Two-electron density-matrix bounds for NiC⁺, (13e, 10o)

The bond length is set to 1.59 Å. H is the Coulomb Hamiltonian of 13 electrons in the 10 natural orbitals of a ²A₁ CASSCF/cc-pVDZ solution, with 10 inner orbitals (6 a₁, 2 b₁, 2 b₂) kept full. This finite model is defined by its integrals in double precision, and its lower bounds say nothing about the continuum.

Orbitals (C2v labels; main atomic weights):
1 (a₁), 2 (a₂): Ni 3dδ
3 (a₁): σ on C; C 2s 84%
4 (a₁): nonbonding σ; Ni 3d 79%, C 2p 9%
5 (b₁), 6 (b₂): π; Ni 3d 75%, C 2p 24%
7 (a₁): mixed σ; C 2p 76%, Ni 4s 11%
8 (b₁), 9 (b₂): π*; C 2p 71%, Ni 3d 24%
10 (a₁): σ*; Ni 4s 52%, C 2p 8%, non-valence 34%

The determinant Φ with occupations |2222221000⟩ and unpaired spins up lies at −1544.1129 hartree. E is H's lowest doublet eigenvalue, in millihartree (mEh) from there, and −E will be called the correlation energy. How closely does each positivity condition bound E, and what does it forbid?

Energy bounds are rounded outwards (lower ones down, upper ones up). The gaps and percentages that follow come from the printed numbers, and are rounded down where marked ≥.

⟨H⟩ is linear in the one- and two-electron density matrices (the moments), so its minimum under conditions that every state obeys is a lower bound, here certified in interval arithmetic. The minimizing moments are called the optimum. With annihilators a, occupations n = a†a and their total N, ⟨B†B⟩ ≥ 0 for any linear combination B of monomials aa (D), a†a† (Q) or a†a (G). For aaa (T1) or a†aa (T2), the three-electron terms cancel in ⟨B†B + BB†⟩ ≥ 0. T2′ is ⟨B†B + CC†⟩ ≥ 0, where C is of type a†aa and B adds single annihilators to it. The moments are averaged over the doublet (Ψ's below, too), and obey the sum rules ⟨S²⟩ = 3/4 and ⟨X(N − 13)⟩ = 0 for X = 1 or a†a. So the 13 electrons form 24 singlet and 54 triplet pairs, and the 7 holes 15/2 and 27/2. The 755 distinct moments fill blocks of these sizes.
operators | A₁ | A₂ | B₁ | B₂
D, Q, spin 0 | 22 | 9 | 12 | 12
D, Q, spin 1 | 12 | 9 | 12 | 12
G, spin 0 | 34 | 18 | 24 | 24
G, spin 1 | 34 | 18 | 24 | 24
T1, spin 1/2 | 93 | 73 | 82 | 82
T1, spin 3/2 | 24 | 32 | 32 | 32
T2, spin 1/2 | 284 | 220 | 248 | 248
T2, spin 3/2 | 117 | 105 | 114 | 114

H couples Φ by V = 373 mEh to a function with occupations |2222111110⟩ that lies Δ = 1050 above it, so those two alone reach about Δ/2 − √(V² + Δ²/4) = −119. Full CI (3,526 ²A₁ functions) gives a state Ψ with the leading weights |2222221000⟩ 0.804, |2222111110⟩ 0.035, |2222021200⟩ 0.030, |2222201020⟩ 0.030, |2221122100⟩ 0.011, |2221212010⟩ 0.011 and occupations 1.994, 1.994, 1.978, 1.931, 1.843, 1.843, 1.034, 0.171, 0.171, 0.042. Ψ proves E ≤ −285.94 and is numerically exact, so a lower bound's gap to that is its own slack. Among cheaper upper bounds, CISD (154 functions) gives −235, CISDT (756 functions) gives −255 and CISDTQ (1,955 functions) gives −276.7, with excitations counted by orbital occupations.

In the ladder, Pauli caps each spin orbital at one electron. An eigenvalue is the least value of a condition's mean square over B with coefficients of norm 1, and the last column has those below −10⁻⁵ of the next two conditions, at each optimum.
conditions | E ≥ | gap | gap over −E | seconds | eigenvalues
D | −17433 | 17147.06 | 5997% | 0.1 | Q −5.5, G −36
D+Pauli | −14464 | 14178.06 | 4958% | 0.2 | Q −1.0, G −11
DQ | −2611 | 2325.06 | 813% | 0.3 | G −2.1, T1 −0.49
DG | −407.2 | 121.26 | 42% | 0.4 | Q −0.26, T1 −0.25
DQG | −330.9 | 44.96 | 16% | 0.4 | T1 −0.020, T2 −0.034
DQG+T1 | −321.2 | 35.26 | 12% | 0.9 | T2 −0.018, T2′ −0.023
DQG+T2 | −300.31 | 14.37 | 5.0% | 7.7 | T1 −0.0037, T2′ −0.0078
DQG+T1+T2 | −300.10 | 14.16 | 5.0% | 7.7 | T2′ −0.0078
DQG+T1+T2′ | −293.36 | 7.42 | 2.6% | 7.9 | –

D alone lets orbital 4 [nonbonding σ] hold 5.55 electrons, and Pauli closes 17% of the D gap.

The D+Pauli optimum violates Q, for example on orbitals 8, 9 [π*]. For B = a†₈↑a†₉↑, B†B = (1−n₈↑)(1−n₉↑) = 1 − n₈↑ − n₉↑ + n₈↑n₉↑ has the mean 0.846 in Ψ, but −0.996 in that optimum. In all, Q closes 84% of the D+Pauli gap. Imposing this inequality alone gives E ≥ −14427, or 0.3% of the gain from Q. All of Q on these 2 orbitals gives E ≥ −14381, or 0.7% of that gain.

The DQ optimum violates G, for example on orbitals 5 [π] and 9 [π*]. For B = a†₅↑a₉↓, B†B = (1−n₅↑)n₉↓ = n₉↓ − n₅↑n₉↓ has the mean 0.024 in Ψ, but −0.768 in that optimum. In all, G closes 98% of the DQ gap. Imposing this inequality alone gives E ≥ −2607, or 0.2% of the gain from G. All of G on these 2 orbitals gives E ≥ −2606, or 0.2% of that gain.

The DG optimum violates Q, for example on orbital 1 [Ni 3dδ]. For B = a†₁↑a†₁↓, B†B = (1−n₁↑)(1−n₁↓) = 1 − n₁↑ − n₁↓ + n₁↑n₁↓ has the mean 0.001 in Ψ, but −0.076 in that optimum. In all, Q closes 63% of the DG gap. Imposing this inequality alone gives E ≥ −404.0, or 4.2% of the gain from Q.

The DQG optimum violates T1, for example on orbitals 3 [σ on C], 4 [nonbonding σ] and 10 [σ*]. For B = a₁₀↑a₄↑a₃↑ (braces are anticommutators), {B†, B} = n₃↑n₄↑n₁₀↑ + (1−n₃↑)(1−n₄↑)(1−n₁₀↑) = 1 − n₃↑ − n₄↑ − n₁₀↑ + n₃↑n₄↑ + n₃↑n₁₀↑ + n₄↑n₁₀↑ has the mean 0.002 in Ψ, but −0.004 in that optimum. In all, T1 closes 22% of the DQG gap. Imposing this inequality alone gains next to nothing. All of T1 on these 3 orbitals gains next to nothing.

The DQG optimum violates T2, for example on orbitals 4 [nonbonding σ], 5 [π], 8 [π*] and 10 [σ*]. Take B₁ = a†₄↓a₁₀↑a₅↑ and B₂ = a†₁₀↓a₁₀↑a₈↑.
rounded mean of | Ψ | DQG
{B₁†, B₁} = (1−n₄↓)n₅↑n₁₀↑ + n₄↓(1−n₅↑)(1−n₁₀↑) = n₄↓ − n₄↓n₅↑ − n₄↓n₁₀↑ + n₅↑n₁₀↑ | 0.066 | 0.079
{B₂†, B₂} = n₈↑n₁₀↑(1−n₁₀↓) + (1−n₈↑)(1−n₁₀↑)n₁₀↓ | 0.014 | 0.004
{B₁†, B₂} = [n₁₀↑ + (1−n₁₀↑)]a†₅↑a†₁₀↓a₈↑a₄↓ = a†₅↑a†₁₀↓a₈↑a₄↓ | 0.019 | 0.025
In the last column the cross term's size exceeds the Cauchy–Schwarz limit √(0.079×0.004) = 0.018. For B = B₁ − 3B₂, ⟨B†B + BB†⟩ = 0.079 + 9×0.004 − 6×0.025 = −0.035, against 0.078 in Ψ. In all, T2 closes 68% of the DQG gap. Imposing this 2×2 block alone gains next to nothing. All of T2 on these 4 orbitals gives E ≥ −330.6, or 1.0% of the gain from T2.

The DQG+T1 optimum violates T2, for example on orbitals 3 [σ on C], 7 [mixed σ] and 10 [σ*]. Take B₁ = a†₁₀↓a₇↑a₃↑ and B₂ = a†₃↓a₁₀↑a₃↑.
rounded mean of | Ψ | DQG+T1
{B₁†, B₁} = n₃↑n₇↑(1−n₁₀↓) + (1−n₃↑)(1−n₇↑)n₁₀↓ = n₁₀↓ + n₃↑n₇↑ − n₃↑n₁₀↓ − n₇↑n₁₀↓ | 0.5017 | 0.4946
{B₂†, B₂} = n₃↑(1−n₃↓)n₁₀↑ + (1−n₃↑)n₃↓(1−n₁₀↑) | 0.0024 | −0.0007
{B₁†, B₂} = [n₃↑ + (1−n₃↑)]a†₃↓a†₇↑a₁₀↓a₁₀↑ = a†₃↓a†₇↑a₁₀↓a₁₀↑ | −0.0115 | −0.0317
The last column's −0.0007 for B₂ is already impossible, and the cross term makes it worse. For B = B₁ + 10B₂, ⟨B†B + BB†⟩ = 0.4946 − 100×0.0007 − 20×0.0317 = −0.2094, against 0.5117 in Ψ. In all, T2 closes 60% of the DQG+T1 gap. Imposing this 2×2 block alone gives E ≥ −320.7, or 2.4% of the gain from T2. All of T2 on these 3 orbitals gives E ≥ −320.4, or 3.8% of that gain.

T2′ closes 48% of the DQG+T1+T2 gap. Its eigenvalue −0.0078 at that optimum belongs to B = 0.83 a₁₀↑ + 0.17 a†₁₀↓a₇↓a₇↑ − 0.14 a†₄↓a₇↓a₇↑ + 0.14 a₇↑ − 0.10 n₇↑a₁₀↑ + …

The optima's moments, here and above, are uncertified. In this selection, n with no arrow counts both spins, and S is an orbital's spin.
rounded mean of | Ψ | DQG+T1+T2′ | DQG+T1 | DQG | DQ
n₁, n₂ | 1.994 | 1.991 | 1.977 | 1.985 | 1.633
n₃ | 1.978 | 1.976 | 1.966 | 1.954 | 1.656
n₄ | 1.931 | 1.924 | 1.916 | 1.899 | 1.324
n₅, n₆ | 1.843 | 1.829 | 1.819 | 1.822 | 1.174
n₇ | 1.034 | 1.039 | 1.031 | 1.011 | 1.352
n₈, n₉ | 0.171 | 0.188 | 0.220 | 0.232 | 0.985
n₁₀ | 0.042 | 0.044 | 0.054 | 0.060 | 1.087
a†₈↑a†₈↓a₅↓a₅↑ | −0.176 | −0.179 | −0.197 | −0.201 | −0.063
a†₁₀↑a†₁₀↓a₄↓a₄↑ | −0.050 | −0.053 | −0.068 | −0.073 | −0.071
a†₈↑a†₈↓a₃↓a₃↑ | −0.047 | −0.048 | −0.069 | −0.075 | 0.010
S₅·S₈ | −0.037 | −0.036 | −0.040 | −0.035 | 0.070
S₅·S₆ | −0.016 | −0.017 | −0.028 | −0.033 | −0.025

So −293.36 ≤ E ≤ −285.94. CISD provably holds at least 235/330.9 ≥ 71.0% of the correlation energy by DQG, and 235/293.36 ≥ 80.1% by DQG+T1+T2′.